Bazley's bounds for two particles on a sphere, with inverse-quartic repulsion

Two spin-½ fermions on the surface of a sphere in ℝ³ have H = −½(∇₁² + ∇₂²) + V, with V = 5/r⁴ along the chord r, for unit radius. E is the second level of symmetry ¹Fᵉ, whose states are functions of r times (ζ₁z₂ − ζ₂z₁)(ζ₁² − ζ₂²), with ζ = x + iy.

Bounds are rounded outwards (lower ones down, upper ones up). Gaps come from the printed numbers.

Write the state as f(r) times the free state with orbital momenta 1 and 3. On f, H = 7 + K + V, and means ⟨…⟩ have the weight r⁵(4 − r²)² on [0, 2]. Here Krᵏ = ¼k(k + 10) rᵏ − k(k + 4) rᵏ⁻², so Kr² = −12 + 6r². ⟨Krᵏ⟩ = 0 gives ⟨r⁻⁴⟩ = 5/8, ⟨r⁻²⟩ = 5/8, ⟨r²⟩ = 2, ⟨r⁴⟩ = 32/7, ⟨r⁶⟩ = 80/7 and ⟨r⁸⟩ = 640/21.

K has eigenfunctions f₀ = 1 and f₁ = 1 − (1/2)r², at 0 and 6, and ⟨f₁²⟩ = ⟨1 − r² + (1/4)r⁴⟩ = 1 − 2 + 8/7 = 1/7. If P projects on the first n, Schwarz's inequality gives Bazley's V ≥ P(PV⁻¹P)⁻¹P. K plus this smaller operator is an n × n matrix with all other levels untouched, so its levels are lower bounds. V⁻¹ = r⁴/5 needs
⟨f₀|r⁴|f₀⟩ = ⟨r⁴⟩ = 32/7
⟨f₀|r⁴|f₁⟩ = ⟨r⁴ − (1/2)r⁶⟩ = 32/7 − 40/7 = −8/7
⟨f₁|r⁴|f₁⟩ = ⟨r⁴ − r⁶ + (1/4)r⁸⟩ = 32/7 − 80/7 + 160/21 = 16/21.
Normalized, V⁻¹ ≈ [[0.9143, −0.6047], [−0.6047, 1.067]], which is inverted before rounding.
For n = 2, inverting and adding K gives [[1.750, 0.992], [0.992, 7.500]], with second eigenvalue 4.625 + √(2.875² + 0.992²) ≈ 7.666 < 14, so E − 7 ≥ 7.666.

From above, ⟨1/r⁴ − (1/2)/r²⟩ = 5/8 − 5/16 = 5/16 and ⟨1/r⁴ − 1/r² + 1/4⟩ = 5/8 − 5/8 + 1/4 = 1/4 give the Ritz matrix [[3.125, 4.134], [4.134, 14.750]], with second eigenvalue 8.9375 + √(5.8125² + 4.134²) ≈ 16.070. Here are the bounds on E − 7, with gaps relative to V's shift of this level, about 3.38.
n | lower | upper | gap
2 | 7.666 | 16.071 | 249%
3 | 8.982 | 9.509 | 16%
4 | 9.314 | 9.395 | 2.4%
8 | 9.3810 | 9.3852 | 0.12%
16 | 9.382448 | 9.382464 | 0.00047%
32 | 9.382456317 | 9.382456336 | 5.6×10⁻⁷%
Inner projections and Rayleigh–Ritz on 24 powers of r, odd ones included (0.24 s), give 9.38245632458 ≤ E − 7 ≤ 9.38245632526. Altogether 16.38245632458 ≤ E ≤ 16.38245632526.